# Bounds from the two-particle reduced Hamiltonian: 6 electrons in 5 orbitals of 2-azetidinone

2-azetidinone (C₃H₅NO, SMILES O=C1CCN1, with its heavy atoms numbered from the left). Its heavy atoms lie in the xy plane. Bond lengths in Å: O–C2 1.20; C2–C3 1.53. We keep 6 electrons in 5 localized RHF/6-31G orbitals, and freeze the other 32. Filled in the mean field: 1 = πz(O–C2), 2 = p(O), 3 = σ(C2–C3). Empty: 4 = σ*(C2–C3), 5 = πz*(O–C2).

H = Σ h_pq E_pq + ½ Σ (pq|rs) (E_pq E_rs − δ_qr E_ps), where E_pq = a†_p↑ a_q↑ + a†_p↓ a_q↓. It is defined by these rounded integrals, in units of 10 millihartree, with h_pq = h_qp and (pq|rs) = (qp|rs) = (rs|pq). Any others are zero.
h11 = −294, h22 = −296, h33 = −272, h44 = −182, h55 = −231, h15 = −23, h23 = 13, h24 = −11, h34 = −28
(11|11) = 61, (11|22) = 59, (11|33) = 34, (11|44) = 35, (11|55) = 49, (22|22) = 73, (22|33) = 30, (22|44) = 32, (22|55) = 45, (33|33) = 69, (33|44) = 62, (33|55) = 44, (44|44) = 61, (44|55) = 44, (55|55) = 53
(12|12) = 3, (13|13) = 1, (14|14) = 1, (15|15) = 14, (23|23) = 1, (24|24) = 3, (25|25) = 1, (34|34) = 15, (35|35) = 3, (45|45) = 3
(11|15) = 11, (11|23) = −2, (11|24) = 5, (11|34) = 8, (22|15) = 15, (22|23) = −2, (22|24) = 8, (22|34) = 6, (33|15) = −9, (33|23) = 1, (33|24) = −5, (33|34) = 2, (44|15) = −7, (44|24) = −4, (44|34) = 1, (55|15) = −2, (55|23) = −2, (55|24) = 1, (55|34) = 11
(12|25) = 2, (12|45) = 1, (13|14) = 1, (13|35) = −2, (13|45) = −1, (14|35) = −1, (14|45) = −1, (15|24) = 4, (15|34) = −3, (23|34) = −2, (24|34) = 1, (35|45) = 3

Proved bounds are rounded outwards, and the gaps between them come from the printed numbers. Means, estimates and other approximate numbers below are rounded one at a time, so a list of them can miss its exact total in the last digit, and one that shows as zero may just be small. The bounds and gains that are used to compare choices come from unrounded coefficients, so a proof with rounded ones can differ from them. Choices that are combined are tuned again together, so their gains do not simply add.

The aim is to bound the lowest energy E of 6 electrons from below, with a proof that diagonalizes only a two-particle matrix.

## A trial state

H is small enough to diagonalize numerically, so we use the ground state and its energy to choose a short trial state, allowing up to nine configurations and 36 determinants in all. For an upper bound, mix these configurations, where |↑220↓⟩ means a†_1↑ a†_2↑ a†_2↓ a†_3↑ a†_3↓ a†_5↓ acting on the vacuum, and so on:
φ1 = |22200⟩
φ2 = |02202⟩
φ3 = |22020⟩
φ4 = |↑↑2↓↓⟩ − |↑↓2↑↓⟩ − |↓↑2↓↑⟩ + |↓↓2↑↑⟩
φ5 = |↑220↓⟩ − |↓220↑⟩
φ6 = |↑2↑↓↓⟩ − 2|↑2↓↑↓⟩ + |↑2↓↓↑⟩ + |↓2↑↑↓⟩ − 2|↓2↑↓↑⟩ + |↓2↓↑↑⟩
φ7 = |0↑2↓2⟩ − |0↓2↑2⟩
φ8 = |02022⟩
The determinant |22200⟩ has the energy −2·294 − 2·296 − 2·272 + 61 + 73 + 69 + 4·59 + 4·34 + 4·30 − 2·3 − 2·1 − 2·1 = −1039. By the Slater–Condon rules, the lower triangle of ⟨φi|H + 1039|φj⟩ is
φ1: 0
φ2: 14, 102
φ3: 15, 0, 180
φ4: 16, 14, 0, 632
φ5: 0, −26, 0, −20, 114
φ6: −18, −12, −12, −36, 24, 1746
φ7: 0, −18, 0, −134, 16, 0, 448
φ8: 0, 15, 14, 0, 0, −18, 4, 278
Take ψ = 100 φ1 − 14 φ2 − 8 φ3 − 2 φ4 − 3 φ5 + φ6 − φ7 + φ8. Then ⟨ψ|H + 1039|ψ⟩ = −38406 and ⟨ψ|ψ⟩ = 10309, so E ≤ −1039 − 38406/10309 ≤ −1042.72.

## Putting every pair in the lowest pair state

Each of N particles belongs to N − 1 pairs, so H is the sum over all pairs of M/(N − 1), where M = h(1) + h(2) + (N − 1) v(1, 2) is Coleman's reduced Hamiltonian for two particles, and v is the repulsion. If M's lowest eigenvalue is m, then M − m is a sum of projectors on pair states, each of which contributes the square of an operator that removes a pair. There are N(N − 1)/2 pairs, so E ≥ N m/2.

Write s12 for the singlet pair state of orbitals 1 and 2, t12 for their triplets, and so on. The diagonal of M is 2 h_pp + (N − 1)(pp|pp) for s_pp, and h_pp + h_qq + (N − 1)((pp|qq) ± (pq|pq)) for s_pq and t_pq. All eigenvalues below include the off-diagonal elements too, and were bounded in exact arithmetic.

With N = 6 electrons, the diagonal is
s11 −283, s12 −280, s13 −391, s14 −296, s15 −210, s22 −227, s23 −413, s24 −303, s25 −297, s33 −199, s34 −69, s35 −268, s44 −59, s45 −178, s55 −197
t12 −310, t13 −401, t14 −306, t15 −350, t23 −423, t24 −333, t25 −307, t34 −219, t35 −298, t45 −208
Its lowest singlet and triplet eigenvalues are at least −429.24 and −427.24, so E ≥ −3·429.24 = −1287.72.

The same can be done with the 4 holes. The completely filled state has the energy −587. Holes repel each other as electrons do, and their one-particle matrix is minus the Fock matrix of that state, h′_pq = −h_pq − Σ_r (2 (pq|rr) − (pr|rq)):
h′11 = −102, h′22 = −101, h′33 = −117, h′44 = −203, h′55 = −165, h′15 = 15, h′23 = −3, h′24 = 3, h′34 = −21

With N = 4 holes, the diagonal is
s11 −21, s12 −17, s13 −114, s14 −197, s15 −78, s22 17, s23 −125, s24 −199, s25 −128, s33 −27, s34 −89, s35 −141, s44 −223, s45 −227, s55 −171
t12 −35, t13 −120, t14 −203, t15 −162, t23 −131, t24 −217, t25 −134, t34 −179, t35 −159, t45 −245
Its lowest singlet and triplet eigenvalues are at least −241.21 and −246.5, so E ≥ −587 − 2·246.5 = −1080.

Holes do better, so go on with holes. The bound is still about 37.3 below the upper bound.

## Limits on how the pairs can be distributed

From now on let s12 and t12 also stand for the mean numbers of hole pairs in those states, and n1 for the mean number of holes in orbital 1. Counting pairs gives 3 n1 = 2 s11 + Σ_q (s1q + t1q), over q ≠ 1. The bound lets all 6 pairs sit in one state, which fermions can't do. None of these quantities can be negative:
- 3 − Σ s, summed over all singlet states, which is half the excess of the total spin squared over its least value.
- 1 − n_p + s_pp, 2 − n_p − n_q + 2 s_pq and 6 − 3 n_p − 3 n_q + 2 t_pq, from squaring the operators that add a pair of holes (the D condition).
- n_p − 2 s_pp, n_p + s_pq − t_pq and 3 n_p − 3 s_pq − t_pq, from squaring the operators that flip a spin in p, or move a particle from p to q without or with a spin matrix (the G condition).
Subtracting any positive multiples of them from H only lowers it, and changes only the diagonal of M and a constant. Subtracting x s_pq or x t_pq lowers that element by 3x, and subtracting x n_p lowers each element by x for each of its particles in p.

Optimizing all 71 quantities together shows that they could raise the bound to about −1057.56 (computed, not proved), and we look for a short proof that comes close to that. We add a few quantities at a time, and stop when the rest would close little of the gap to the upper bound.

## Round 1

The bound so far would be reached by about these numbers of pairs, after sharing out any under 0.1 among the rest:
t45 = 6
They imply n ≈ (0.00, 0.00, 0.00, 2.00, 2.00), against (0.04, 0.00, 0.01, 1.98, 1.96) in ψ. By itself a quantity can help only if it is negative for these numbers, and it can be used most heavily if it is nearly zero in ψ. Each table has a selection of the quantities not yet subtracted. Of those that are clearly negative, it has up to seven that are most negative compared with their effect on M, and any with Σ s. Of those that are clearly positive, it has the one that is smallest in ψ. The last column is what each quantity would add alone, with the best multiples (computed, not proved).

| quantity | for these numbers | in ψ | gain |
| --- | --- | --- | --- |
| 3 − Σ s | 3.00 | 0.00 | 0.0 |
| 1 − n4 + s44 | −1.00 | 0.01 | 3.0 |
| 1 − n5 + s55 | −1.00 | 0.02 | 5.1 |
| 2 − n4 − n5 + 2 s45 | −2.00 | 0.00 | 4.1 |
| n4 + s45 − t45 | −4.00 | 0.04 | 5.5 |
| n5 + s45 − t45 | −4.00 | 0.01 | 8.1 |

Optimizing these together, and leaving out those that add little, leads us to subtract
8(3 − Σ s) + 16.9(1 − n5 + s55) + 6.3(n5 + s45 − t45)

This leaves the constant 40.9 to pay, and the diagonal of M becomes
s11 3, s12 7, s13 −90, s14 −173, s15 −43.4, s22 41, s23 −101, s24 −175, s25 −93.4, s33 −3, s34 −65, s35 −106.4, s44 −199, s45 −211.3, s55 −176.5
t12 −35, t13 −120, t14 −203, t15 −151.4, t23 −131, t24 −217, t25 −123.4, t34 −179, t35 −148.4, t45 −215.5
Its lowest singlet and triplet eigenvalues are at least −218.1 and −218.11, so E ≥ −587 − 2·218.11 − 40.9 = −1064.12.

## Round 2

The bound so far would be reached by about these numbers of pairs, after sharing out any under 0.1 among the rest:
s24 = 0.18, s44 = 1.62, s45 = 1.02, s55 = 0.11, t14 = 0.22, t24 = 0.68, t45 = 2.17
They imply n ≈ (0.07, 0.29, 0.00, 2.50, 1.14).

| quantity | for these numbers | in ψ | gain |
| --- | --- | --- | --- |
| n4 − 2 s44 | −0.74 | 0.00 | 1.8 |
| 2 − n1 − n4 + 2 s14 | −0.58 | 0.01 | 1.5 |
| 6 − 3 n1 − 3 n4 + 2 t14 | −1.29 | 0.04 | 2.7 |
| 6 − 3 n1 − 3 n5 + 2 t15 | 2.37 | 0.00 | 0.0 |
| 6 − 3 n2 − 3 n4 + 2 t24 | −1.01 | 0.04 | 3.1 |
| 2 − n3 − n4 + 2 s34 | −0.50 | 0.00 | 2.9 |
| 6 − 3 n3 − 3 n4 + 2 t34 | −1.51 | 0.01 | 5.0 |
| 3 n5 − 3 s45 − t45 | −1.82 | 0.04 | 5.9 |

Optimizing these together with the ones subtracted earlier, and leaving out those that add little, leads us to subtract, in all,
7.9(3 − Σ s) + 11.8(n5 + s45 − t45) + 5.8(3 n5 − 3 s45 − t45)

This leaves the constant 23.7 to pay, and the diagonal of M becomes
s11 2.7, s12 6.7, s13 −90.3, s14 −173.3, s15 −83.5, s22 40.7, s23 −101.3, s24 −175.3, s25 −133.5, s33 −3.3, s34 −65.3, s35 −146.5, s44 −199.3, s45 −215.7, s55 −205.7
t12 −35, t13 −120, t14 −203, t15 −191.2, t23 −131, t24 −217, t25 −163.2, t34 −179, t35 −188.2, t45 −221.4
Its lowest singlet and triplet eigenvalues are at least −223.82 and −223.74, so E ≥ −587 − 2·223.82 − 23.7 = −1058.34.

## Where the slack is

As we saw, all the quantities together give about −1057.56. They only change the diagonal of M. The full D, Q and G conditions, whose squares also mix different orbitals, would give about −1043.10 with the same limit on the spin (both computed, not proved).

The lower bound is at most 15.62 below the upper bound. Evaluating each nonnegative part in ψ shows where that slack lies.

| part | slack |
| --- | --- |
| 7.9(3 − Σ s) | 0.00 |
| 11.8(n5 + s45 − t45) | 0.18 |
| 5.8(3 n5 − 3 s45 − t45) | 0.23 |
| the pairs above the lowest eigenvalue of M | 15.21 |

## Result

So −1058.34 ≤ E ≤ −1042.72 is proved for this Hamiltonian. The window is 15.62 wide (about 156 millihartree). Diagonalizing in floating point gives E ≈ −1042.91, which isn't part of the proof.

# The same method for 6 electrons in 5 orbitals of 2-azetidinone with its C2–C3 bond stretched to 1.90 Å

2-azetidinone (C₃H₅NO, SMILES O=C1CCN1, with its heavy atoms numbered from the left), with its C2–C3 bond stretched from 1.53 to 1.90 Å. Its heavy atoms lie in the xy plane. Bond lengths in Å: O–C2 1.18; C2–N 1.33. We keep 6 electrons in 5 localized RHF/6-31G orbitals, and freeze the other 32. Filled in the mean field: 1 = πz(O–C2), 2 = p(O), 3 = σ(C2–C3). Empty: 4 = σ*(C2–C3), 5 = πz*(O–C2–N).

H = Σ h_pq E_pq + ½ Σ (pq|rs) (E_pq E_rs − δ_qr E_ps), where E_pq = a†_p↑ a_q↑ + a†_p↓ a_q↓. It is defined by these rounded integrals, in units of 10 millihartree, with h_pq = h_qp and (pq|rs) = (qp|rs) = (rs|pq). Any others are zero.
h11 = −291, h22 = −292, h33 = −229, h44 = −188, h55 = −222, h15 = −25, h23 = 18, h24 = −18, h34 = −33
(11|11) = 62, (11|22) = 59, (11|33) = 31, (11|44) = 34, (11|55) = 49, (22|22) = 70, (22|33) = 29, (22|44) = 34, (22|55) = 45, (33|33) = 56, (33|44) = 53, (33|55) = 39, (44|44) = 53, (44|55) = 41, (55|55) = 53
(12|12) = 3, (13|13) = 1, (14|14) = 1, (15|15) = 13, (23|23) = 1, (24|24) = 5, (25|25) = 1, (34|34) = 15, (35|35) = 2, (45|45) = 2
(11|15) = 11, (11|23) = −3, (11|24) = 8, (11|34) = 9, (22|15) = 14, (22|23) = −3, (22|24) = 11, (22|34) = 7, (33|15) = −7, (33|24) = −6, (33|34) = 2, (44|15) = −5, (44|24) = −4, (44|34) = 2, (55|15) = −2, (55|23) = −3, (55|24) = 1, (55|34) = 12
(12|14) = 1, (12|25) = 1, (12|45) = 1, (13|14) = 1, (13|35) = −1, (13|45) = −1, (14|25) = 1, (14|35) = −1, (14|45) = −1, (15|23) = 1, (15|24) = 6, (15|34) = −3, (23|34) = −4, (24|34) = 1, (35|45) = 2

The aim is to bound the lowest energy E of 6 electrons from below, with a proof that diagonalizes only a two-particle matrix.

## A trial state

H is small enough to diagonalize numerically, so we use the ground state and its energy to choose a short trial state, allowing up to nine configurations and 36 determinants in all. For an upper bound, mix these configurations, where |↑220↓⟩ means a†_1↑ a†_2↑ a†_2↓ a†_3↑ a†_3↓ a†_5↓ acting on the vacuum, and so on:
φ1 = |22200⟩
φ2 = |22020⟩
φ3 = |02202⟩
φ4 = |↑↑2↓↓⟩ − |↑↓2↑↓⟩ − |↓↑2↓↑⟩ + |↓↓2↑↑⟩
φ5 = |↑2↑↓↓⟩ − 2|↑2↓↑↓⟩ + |↑2↓↓↑⟩ + |↓2↑↑↓⟩ − 2|↓2↑↓↑⟩ + |↓2↓↑↑⟩
φ6 = |↑220↓⟩ − |↓220↑⟩
φ7 = |2↑↓20⟩ − |2↓↑20⟩
φ8 = |20220⟩
φ9 = |0↑2↓2⟩ − |0↓2↑2⟩
The determinant |22200⟩ has the energy −2·291 − 2·292 − 2·229 + 62 + 70 + 56 + 4·59 + 4·31 + 4·29 − 2·3 − 2·1 − 2·1 = −970. By the Slater–Condon rules, the lower triangle of ⟨φi|H + 970|φj⟩ is
φ1: 0
φ2: 15, 103
φ3: 13, 0, 107
φ4: 22, 0, 22, 546
φ5: −18, −12, −12, −42, 1314
φ6: 0, 0, −26, −26, 18, 116
φ7: −2, 16, 0, 10, −30, 0, 200
φ8: 5, 1, 0, 22, 0, 0, 22, 163
φ9: 0, 0, −26, −124, −6, 22, 0, 0, 410
Take ψ = 100 φ1 − 14 φ2 − 12 φ3 − 4 φ4 + φ5 − 3 φ6 + 3 φ7 − 3 φ8 − 2 φ9. Then ⟨ψ|H + 970|ψ⟩ = −51027 and ⟨ψ|ψ⟩ = 10469, so E ≤ −970 − 51027/10469 ≤ −974.87.

## Putting every pair in the lowest pair state

All eigenvalues below include the off-diagonal elements too, and were bounded in exact arithmetic.

With N = 6 electrons, the diagonal is
s11 −272, s12 −273, s13 −360, s14 −304, s15 −203, s22 −234, s23 −371, s24 −285, s25 −284, s33 −178, s34 −77, s35 −246, s44 −111, s45 −195, s55 −179
t12 −303, t13 −370, t14 −314, t15 −333, t23 −381, t24 −335, t25 −294, t34 −227, t35 −266, t45 −215
Its lowest singlet and triplet eigenvalues are at least −390.19 and −394.15, so E ≥ −3·394.15 = −1182.45.

The same can be done with the 4 holes. The completely filled state has the energy −582. Holes repel each other as electrons do, and their one-particle matrix is minus the Fock matrix of that state, h′_pq = −h_pq − Σ_r (2 (pq|rr) − (pr|rq)):
h′11 = −99, h′22 = −102, h′33 = −112, h′44 = −166, h′55 = −161, h′15 = 11, h′23 = −2, h′24 = 2, h′34 = −24

With N = 4 holes, the diagonal is
s11 −12, s12 −15, s13 −115, s14 −160, s15 −74, s22 6, s23 −124, s24 −151, s25 −125, s33 −56, s34 −74, s35 −150, s44 −173, s45 −198, s55 −163
t12 −33, t13 −121, t14 −166, t15 −152, t23 −130, t24 −181, t25 −131, t34 −164, t35 −162, t45 −210
Its lowest singlet and triplet eigenvalues are at least −207.45 and −212.35, so E ≥ −582 − 2·212.35 = −1006.7.

Holes do better, so go on with holes. The bound is still about 31.8 below the upper bound.

## Limits on how the pairs can be distributed

From now on let s12 and t12 also stand for the mean numbers of hole pairs in those states, and n1 for the mean number of holes in orbital 1. Counting pairs gives 3 n1 = 2 s11 + Σ_q (s1q + t1q), over q ≠ 1. None of these quantities can be negative:
- 3 − Σ s, summed over all singlet states, which is half the excess of the total spin squared over its least value.
- 1 − n_p + s_pp, 2 − n_p − n_q + 2 s_pq and 6 − 3 n_p − 3 n_q + 2 t_pq, from squaring the operators that add a pair of holes (the D condition).
- n_p − 2 s_pp, n_p + s_pq − t_pq and 3 n_p − 3 s_pq − t_pq, from squaring the operators that flip a spin in p, or move a particle from p to q without or with a spin matrix (the G condition).
Subtracting x s_pq or x t_pq lowers that element by 3x, and subtracting x n_p lowers each element by x for each of its particles in p.

Optimizing all 71 quantities together shows that they could raise the bound to about −989.18 (computed, not proved), and we look for a short proof that comes close to that.

## Round 1

The bound so far would be reached by about these numbers of pairs, after sharing out any under 0.1 among the rest:
t45 = 6
They imply n ≈ (0.00, 0.00, 0.00, 2.00, 2.00), against (0.04, 0.01, 0.04, 1.95, 1.96) in ψ. The last column is what each quantity would add alone, with the best multiples (computed, not proved).

| quantity | for these numbers | in ψ | gain |
| --- | --- | --- | --- |
| 3 − Σ s | 3.00 | 0.00 | 0.0 |
| 1 − n4 + s44 | −1.00 | 0.02 | 8.7 |
| 1 − n5 + s55 | −1.00 | 0.01 | 14.4 |
| 2 − n4 − n5 + 2 s45 | −2.00 | 0.01 | 1.7 |
| n4 + s45 − t45 | −4.00 | 0.03 | 3.4 |
| n5 + s45 − t45 | −4.00 | 0.05 | 3.4 |

Optimizing these together, and leaving out those that add little, leads us to subtract
3.6(3 − Σ s) + 18.2(1 − n5 + s55) + 2.7(n5 + s45 − t45)

This leaves the constant 29 to pay, and the diagonal of M becomes
s11 −1.2, s12 −4.2, s13 −104.2, s14 −149.2, s15 −47.7, s22 16.8, s23 −113.2, s24 −140.2, s25 −98.7, s33 −45.2, s34 −63.2, s35 −123.7, s44 −162.2, s45 −179.8, s55 −175.8
t12 −33, t13 −121, t14 −166, t15 −136.5, t23 −130, t24 −181, t25 −115.5, t34 −164, t35 −146.5, t45 −186.4
Its lowest singlet and triplet eigenvalues are at least −189.27 and −189.28, so E ≥ −582 − 2·189.28 − 29 = −989.56.

## Where the slack is

As we saw, all the quantities together give about −989.18. They only change the diagonal of M. The full D, Q and G conditions, whose squares also mix different orbitals, would give about −975.32 with the same limit on the spin (both computed, not proved).

The lower bound is at most 14.69 below the upper bound.

| part | slack |
| --- | --- |
| 3.6(3 − Σ s) | 0.00 |
| 18.2(1 − n5 + s55) | 0.26 |
| 2.7(n5 + s45 − t45) | 0.13 |
| the pairs above the lowest eigenvalue of M | 14.29 |
| rounding of the total and of the rows above | 0.01 |

## Result

So −989.56 ≤ E ≤ −974.87 is proved for this Hamiltonian. The window is 14.69 wide (about 147 millihartree). Diagonalizing in floating point gives E ≈ −975.12, which isn't part of the proof.

# The same method for 6 electrons in 5 orbitals of 2-azetidinone with its C2–C3 bond stretched to 2.30 Å

2-azetidinone (C₃H₅NO, SMILES O=C1CCN1, with its heavy atoms numbered from the left), with its C2–C3 bond stretched from 1.53 to 2.30 Å. Its heavy atoms lie in the xy plane. Bond lengths in Å: O–C2 1.18; C2–N 1.32. We keep 6 electrons in 5 localized RHF/6-31G orbitals, and freeze the other 32. Filled in the mean field: 1 = πz(O–C2), 2 = p(O), 3 = σ(C2–C3). Empty: 4 = σ*(O–C2–C3), 5 = πz*(O–C2–N).

H = Σ h_pq E_pq + ½ Σ (pq|rs) (E_pq E_rs − δ_qr E_ps), where E_pq = a†_p↑ a_q↑ + a†_p↓ a_q↓. It is defined by these rounded integrals, in units of 10 millihartree, with h_pq = h_qp and (pq|rs) = (qp|rs) = (rs|pq). Any others are zero.
h11 = −288, h22 = −286, h33 = −194, h44 = −189, h55 = −212, h15 = −25, h23 = 22, h24 = 25, h34 = 36
(11|11) = 64, (11|22) = 59, (11|33) = 27, (11|44) = 35, (11|55) = 48, (22|22) = 66, (22|33) = 27, (22|44) = 36, (22|55) = 44, (33|33) = 47, (33|44) = 44, (33|55) = 35, (44|44) = 47, (44|55) = 40, (55|55) = 53
(12|12) = 3, (13|13) = 1, (14|14) = 1, (15|15) = 13, (23|23) = 2, (24|24) = 7, (25|25) = 1, (34|34) = 15, (35|35) = 2, (45|45) = 2
(11|15) = 12, (11|23) = −4, (11|24) = −10, (11|34) = −9, (22|15) = 12, (22|23) = −3, (22|24) = −13, (22|34) = −8, (33|15) = −6, (33|23) = −1, (33|24) = 6, (33|34) = −2, (44|15) = −3, (44|23) = −2, (44|24) = 3, (44|34) = −4, (55|15) = −3, (55|23) = −4, (55|24) = −2, (55|34) = −13
(12|14) = −1, (12|25) = 1, (12|45) = −1, (13|14) = −1, (13|35) = −1, (13|45) = 1, (14|25) = −1, (14|35) = 1, (14|45) = −1, (15|23) = 1, (15|24) = −7, (15|34) = 3, (23|34) = 5, (24|34) = 1, (35|45) = −2

The aim is to bound the lowest energy E of 6 electrons from below, with a proof that diagonalizes only a two-particle matrix.

## A trial state

H is small enough to diagonalize numerically, so we use the ground state and its energy to choose a short trial state, allowing up to nine configurations and 36 determinants in all. For an upper bound, mix these configurations, where |2↑↓20⟩ means a†_1↑ a†_1↓ a†_2↑ a†_3↓ a†_4↑ a†_4↓ acting on the vacuum, and so on:
φ1 = |22200⟩
φ2 = |22020⟩
φ3 = |02202⟩
φ4 = |↑↑2↓↓⟩ − |↑↓2↑↓⟩ − |↓↑2↓↑⟩ + |↓↓2↑↑⟩
φ5 = |20220⟩
φ6 = |2↑↓20⟩ − |2↓↑20⟩
φ7 = |↑2↓↑↓⟩ − |↑2↓↓↑⟩ − |↓2↑↑↓⟩ + |↓2↑↓↑⟩
φ8 = |0↑2↓2⟩ − |0↓2↑2⟩
φ9 = |02022⟩
The determinant |22200⟩ has the energy −2·288 − 2·286 − 2·194 + 64 + 66 + 47 + 4·59 + 4·27 + 4·27 − 2·3 − 2·1 − 2·2 = −919. By the Slater–Condon rules, the lower triangle of ⟨φi|H + 919|φj⟩ is
φ1: 0
φ2: 15, 68
φ3: 13, 0, 115
φ4: −26, 0, −26, 510
φ5: 7, 2, 0, −26, 125
φ6: −2, 12, 0, −10, 16, 138
φ7: −8, −2, −2, 12, 0, −10, 262
φ8: 0, 0, 30, −120, 0, 0, 2, 402
φ9: 0, 13, 15, 0, 0, 0, −8, −10, 171
Take ψ = 100 φ1 − 21 φ2 − 11 φ3 + 5 φ4 − 5 φ5 + 4 φ6 + 3 φ7 + 2 φ8 + 3 φ9. Then ⟨ψ|H + 919|ψ⟩ = −68069 and ⟨ψ|ψ⟩ = 10772, so E ≤ −919 − 68069/10772 ≤ −925.31.

## Putting every pair in the lowest pair state

All eigenvalues below include the off-diagonal elements too, and were bounded in exact arithmetic.

With N = 6 electrons, the diagonal is
s11 −256, s12 −264, s13 −342, s14 −297, s15 −195, s22 −242, s23 −335, s24 −260, s25 −273, s33 −153, s34 −88, s35 −221, s44 −143, s45 −191, s55 −159
t12 −294, t13 −352, t14 −307, t15 −325, t23 −355, t24 −330, t25 −283, t34 −238, t35 −241, t45 −211
Its lowest singlet and triplet eigenvalues are at least −367.22 and −371.78, so E ≥ −3·371.78 = −1115.34.

The same can be done with the 4 holes. The completely filled state has the energy −575. Holes repel each other as electrons do, and their one-particle matrix is minus the Fock matrix of that state, h′_pq = −h_pq − Σ_r (2 (pq|rr) − (pr|rq)):
h′11 = −96, h′22 = −99, h′33 = −99, h′44 = −143, h′55 = −157, h′15 = 9, h′23 = 3, h′24 = 1, h′34 = 27

With N = 4 holes, the diagonal is
s11 0, s12 −9, s13 −111, s14 −131, s15 −70, s22 0, s23 −111, s24 −113, s25 −121, s33 −57, s34 −65, s35 −145, s44 −145, s45 −174, s55 −155
t12 −27, t13 −117, t14 −137, t15 −148, t23 −123, t24 −155, t25 −127, t34 −155, t35 −157, t45 −186
Its lowest singlet and triplet eigenvalues are at least −185.67 and −189.34, so E ≥ −575 − 2·189.34 = −953.68.

Holes do better, so go on with holes. The bound is still about 28.4 below the upper bound.

## Limits on how the pairs can be distributed

From now on let s12 and t12 also stand for the mean numbers of hole pairs in those states, and n1 for the mean number of holes in orbital 1. Counting pairs gives 3 n1 = 2 s11 + Σ_q (s1q + t1q), over q ≠ 1. None of these quantities can be negative:
- 3 − Σ s, summed over all singlet states, which is half the excess of the total spin squared over its least value.
- 1 − n_p + s_pp, 2 − n_p − n_q + 2 s_pq and 6 − 3 n_p − 3 n_q + 2 t_pq, from squaring the operators that add a pair of holes (the D condition).
- n_p − 2 s_pp, n_p + s_pq − t_pq and 3 n_p − 3 s_pq − t_pq, from squaring the operators that flip a spin in p, or move a particle from p to q without or with a spin matrix (the G condition).
Subtracting x s_pq or x t_pq lowers that element by 3x, and subtracting x n_p lowers each element by x for each of its particles in p.

Optimizing all 71 quantities together shows that they could raise the bound to about −940.01 (computed, not proved), and we look for a short proof that comes close to that.

## Round 1

The bound so far would be reached by about these numbers of pairs, after sharing out any under 0.1 among the rest:
t35 = 0.19, t45 = 5.81
They imply n ≈ (0.00, 0.00, 0.06, 1.94, 2.00), against (0.04, 0.02, 0.09, 1.89, 1.96) in ψ. The last column is what each quantity would add alone, with the best multiples (computed, not proved).

| quantity | for these numbers | in ψ | gain |
| --- | --- | --- | --- |
| 3 − Σ s | 3.00 | 0.00 | 0.0 |
| 1 − n4 + s44 | −0.94 | 0.05 | 9.5 |
| 1 − n5 + s55 | −1.00 | 0.01 | 10.6 |
| 2 − n3 − n5 + 2 s35 | −0.06 | 0.03 | 0.1 |
| n3 + s35 − t35 | −0.13 | 0.00 | 0.4 |
| 2 − n4 − n5 + 2 s45 | −1.94 | 0.01 | 1.3 |
| n4 + s45 − t45 | −3.87 | 0.03 | 2.6 |
| n5 + s45 − t45 | −3.81 | 0.10 | 2.6 |

Optimizing these together, and leaving out those that add little, leads us to subtract
6.3(3 − Σ s) + 16.5(1 − n5 + s55) + 4.1(n4 + s45 − t45)

This leaves the constant 35.4 to pay, and the diagonal of M becomes
s11 18.9, s12 9.9, s13 −92.1, s14 −116.2, s15 −34.6, s22 18.9, s23 −92.1, s24 −98.2, s25 −85.6, s33 −38.1, s34 −50.2, s35 −109.6, s44 −134.3, s45 −155, s55 −152.6
t12 −27, t13 −117, t14 −141.1, t15 −131.5, t23 −123, t24 −159.1, t25 −110.5, t34 −159.1, t35 −140.5, t45 −161.3
Its lowest singlet and triplet eigenvalues are at least −165.19 and −165.31, so E ≥ −575 − 2·165.31 − 35.4 = −941.02.

## Where the slack is

As we saw, all the quantities together give about −940.01. They only change the diagonal of M. The full D, Q and G conditions, whose squares also mix different orbitals, would give about −925.94 with the same limit on the spin (both computed, not proved).

The lower bound is at most 15.71 below the upper bound.

| part | slack |
| --- | --- |
| 6.3(3 − Σ s) | 0.00 |
| 16.5(1 − n5 + s55) | 0.21 |
| 4.1(n4 + s45 − t45) | 0.14 |
| the pairs above the lowest eigenvalue of M | 15.35 |
| rounding of the total and of the rows above | 0.01 |

## Result

So −941.02 ≤ E ≤ −925.31 is proved for this Hamiltonian. The window is 15.71 wide (about 157 millihartree). Diagonalizing in floating point gives E ≈ −925.71, which isn't part of the proof.